Extinction rate of a population with one-way infection, gap filling and triplet annihilation

Each site of an infinite chain is empty (0) or holds a particle (1). Strings of adjacent sites change as follows:
1 → 0 at rate 1
10 → 11 at rate 0.75
101 → 111 at rate 1
111 → 000 at rate 0.25
Bound the gap α above the empty state: the supremum of the rates at which the mean particle number decays exponentially from every finite start.

Bounds are rounded outwards (lower ones down, upper ones up). The percentage width comes from the printed bounds.

Let [w] count the occurrences of a pattern w, with * for any site, and let a prime denote the expected rate of change. Empty sites can be eliminated, as in [10] = [1] − [11]. Then
[1]′ = −0.25[1] − 0.75[11] + [1*1] − 1.75[111]
[11]′ = 0.75[1] − 2.75[11] + 2.75[1*1] − 3.25[111] − 0.5[1111]
[1*1]′ = 0.75[11] − 2[1*1] − [111] + 0.75[1**1] + [1*11] + 0.25[11*1] − 2.5[1111] − 0.25[1*111] − 0.25[111*1]
[111]′ = 0.75[11] + 1.75[1*1] − 5.75[111] + 1.75[1*11] + [11*1] − 3.25[1111] − 0.5[11111]

Lower bounds. These equations need not close. It is enough to find a combination F, at least a multiple of the particle number, with F′ ≤ −γF in every finite configuration; then α ≥ γ.
- F = [1] has F′ = −0.25[1] − 0.75[11] + [1*1] − 1.75[111]. On the configurations 1, 11, 101, 111, 1001, 1011, 1101, 1111, −F′/F is 0.25, 0.63, −0.25, 1.00, 0.25, 0.17, 0.17, 1.19. In general −F′ + 0.75F = 1.75[11] + [001] + 0.75[111] ≥ 0, which does not show decay.
- F = 8[1] − 3[11] = 5[1] + 3[01] has F′ = −4.25[1] + 2.25[11] − 0.25[1*1] − 4.25[111] + 1.5[1111]. On the configurations 1, 11, 101, 111, 1001, 1011, 1101, 1111, −F′/F is 0.53, 0.48, 0.55, 0.71, 0.53, 0.51, 0.51, 0.77. In general −F′ − 0.48F = 0.005[1] + 0.405[010] + 0.25[101] + 2.595[111] + 1.5[0111] ≥ 0, so α ≥ 0.48.
- F = 100[1] − 37[11] − 6[1*1] − 4[111] = 53[1] + 41[01] + 6[001] + 10[011] has F′ = −52.75[1] + 19.25[11] + 3.25[1*1] − 25.75[111] − 4.5[1**1] − 13[1*11] − 5.5[11*1] + 46.5[1111] + 1.5[1*111] + 1.5[111*1] + 2[11111]. On the configurations 1, 11, 101, 111, 1001, 1011, 1101, 1111, −F′/F is 0.53, 0.53, 0.53, 0.66, 0.55, 0.60, 0.57, 0.65. In general −F′ − 0.51F = 0.47[1] + 1.09[01] + 1.09[011] + 0.19[0010] + 27[0111] + 4.5[1001] + 17.31[1011] + 8.5[1101] + 1.5[00111] + 1.5[01101] + 5[01111] ≥ 0, so α ≥ 0.51.

Upper bounds. Ending the process once its particles span more than 3 sites only speeds the decay. The shapes 1, 11, 101, 111 then have the generator G = [[−1.75,0.75,0,0], [2,−2.75,0,0.75], [2,0,−4.5,1.75], [0,2,1,−4]]. The vector f = (20, 28, 21, 23) has −Gf = (14, 19.75, 14.25, 15) ≤ 0.706f, so α ≤ 0.706. Widths 2, 4, 6, 9, 12 with f optimized give 0.928, 0.614, 0.5668, 0.55754, 0.556836 (the last in 4 s).

An F with F′ ≥ −γF likewise gives α ≤ γ. Linear programs over the patterns up to each length, verified in integers, give:
length | α ≥ | α ≤ | seconds
1 | fails (≈ −0.75) | 1.75 | 0.2
2 | 0.486 | 0.780 | 0.2
3 | 0.527 | 0.667 | 0.2
4 | 0.5537 | 0.597 | 0.2
5 | 0.55593 | 0.570 | 0.3
6 | 0.55664 | 0.5615 | 0.7
8 | 0.556770 | 0.55753 | 15

So 0.556770 ≤ α ≤ 0.556836, a width of 0.012% of the upper bound. Of the lengths tried, 2 is the first to prove exponential extinction.